The hyperfine ground state of an organic radical with 12 nuclei

A spin 1/2, S₁, has H = Σ A S₁·I (model values, MHz) with 2 × ²H (I = 1, A = 60), 2 × ¹³C (I = 1/2, A = 40), 3 × ²H (I = 1, A = 6), 1 × ¹H (I = 1/2, A = 1) and 4 × ¹H (I = 1/2, A = −8). Bound the lowest energy E₀.

Bounds are rounded outwards (lower ones down, upper ones up), term by term in the sums for δ. Errors come from the printed bounds.

E₀ is at least the sum of the minima of H's parts, and for spins a ≤ b a dot product lies between −a(b+1) and ab. Nucleus by nucleus, E₀ ≥ −2×60×(1/2)×(1 + 1) − 2×40×(1/2)×(1/2 + 1) − 3×6×(1/2)×(1 + 1) − 1×(1/2)×(1/2 + 1) − 4×8×(1/2)×(1/2) = −206.75.

Call the groups' total spins S₂ to S₆. A star of bonds has no sign problem, so by Perron–Frobenius the ground state has each at its largest size, K = 2×1 = 2 for S₂, 2×1/2 = 1 for S₃, 3×1 = 3 for S₄, 1/2 for S₅ and 4×1/2 = 2 for S₆. Lieb–Mattis gives its total spin, S = |2 + 1 + 3 + 1/2 − 2 − 1/2| = 4. The collinear state gives E₀ ≤ −(1/2)×(60×2 + 40×1 + 6×3 + 1×1/2 + 8×2) = −97.25, and group by group E₀ ≥ −60×(1/2)×(2 + 1) − 40×(1/2)×(1 + 1) − 6×(1/2)×(3 + 1) − 1×(1/2)×(1/2 + 1) − 8×(1/2)×2 = −150.75.

Slice the couplings into nested layers, each with one coupling to a sum of spins S(…):
  20 S₁·S₂ ≥ −20×(1/2)×(2 + 1) = −30
  34 S₁·S(2,3) ≥ −34×(1/2)×(3 + 1) = −68
  5 S₁·S(2,3,4) ≥ −5×(1/2)×(6 + 1) = −17.5
  S₁·S(2,3,4,5) ≥ −1×(1/2)×(13/2 + 1) = −3.75
  −8 S₁·S₆ ≥ −8×(1/2)×2 = −8
So E₀ ≥ −127.25.

The negative couplings give at least −8, and the positive ones can be treated better. For spin 1/2 and A > 0 the ground state has every group up and the central spin down, mixed with single flip-flops. Its energy is −ΣAK/2 − δ, where the secular equation reads δ = Σ A²K/(2ΣAK + 2δ − A). Here 2ΣAK = 357 and A²K = 60²×2 = 7200, 40²×1 = 1600, 6²×3 = 108, 1²×1/2 = 0.5. The right side falls with δ, so upper and lower bounds alternate, starting from half the largest A:
  δ ≤ 30 gives δ ≥ 7200/357 + 1600/377 + 108/411 + 0.5/416 ≥ 20.16 + 4.24 + 0.26 + 0.001 = 24.661
  δ ≥ 24.661 gives δ ≤ 7200/346.322 + 1600/366.322 + 108/400.322 + 0.5/405.322 ≤ 20.79 + 4.37 + 0.27 + 0.002 = 25.432
  δ ≤ 25.432 gives δ ≥ 7200/347.864 + 1600/367.864 + 108/401.864 + 0.5/406.864 ≥ 20.697 + 4.349 + 0.268 + 0.001 = 25.315
  δ ≥ 25.315 gives δ ≤ 7200/347.63 + 1600/367.63 + 108/401.63 + 0.5/406.63 ≤ 20.712 + 4.353 + 0.269 + 0.002 = 25.336
So E₀ ≥ −8 − (357/4 + 25.336) = −122.586.

From above, couple spins of sizes a and b to c (a ⊗ b → c), step by step. In a coupled state Sᵢ acts as gᵢS(X) (projection theorem), with g = 1 at first. Joining X to Y adds the energy G times the product S(X)·S(Y), where G = Σ A gᵢgⱼ over the bonds between them:
  Align S(2,3) to 3: g = 1/3 for spin 1 and 2/3 for spin 2.
  S₁ with S(2,3), 1/2 ⊗ 3 → 5/2: product (8.75 − 0.75 − 12)/2 = −2, G = 60×(2/3) + 40×(1/3) = 160/3, energy −320/3; g scales by (0.75 − 2)/8.75 = −1/7 and 8/7.
  S(1,2,3) with S₄, 5/2 ⊗ 3 → 11/2: product (35.75 − 8.75 − 12)/2 = 7.5, G = 6×(−1/7) = −6/7, energy −45/7; g scales by (8.75 + 7.5)/35.75 = 5/11 and 6/11.
  S(1,2,3,4) with S₆, 11/2 ⊗ 2 → 7/2: product (15.75 − 35.75 − 6)/2 = −13, G = −8×(−5/77) = 40/77, energy −520/77; g scales by (35.75 − 13)/15.75 = 13/9 and −4/9.
  S(1,2,3,4,6) with S₅, 7/2 ⊗ 1/2 → 4: product (20 − 15.75 − 0.75)/2 = 1.75, G = 1×(−65/693) = −65/693, energy −65/396.
So E₀ ≤ −320/3 − 45/7 − 520/77 − 65/396 < −120.01, with S = 4.

Diagonalizing 125 states certifies −121.94 ≤ E₀ ≤ −121.93 MHz. Measured from the upper end, and relative to the 24.68 that it gains below the collinear state, the errors are 344% for nuclei, 117% for groups, 22% for layers, 2.7% for δ and 7.8% for the coupled state. At total Sᶻ = 4, ⟨Sᶻ⟩ ≈ −0.335 for S₁, 1.652 for S₂, 0.858 for S₃, 2.862 for S₄, 0.498 for S₅ and −1.534 for S₆, which add up to it apart from rounding.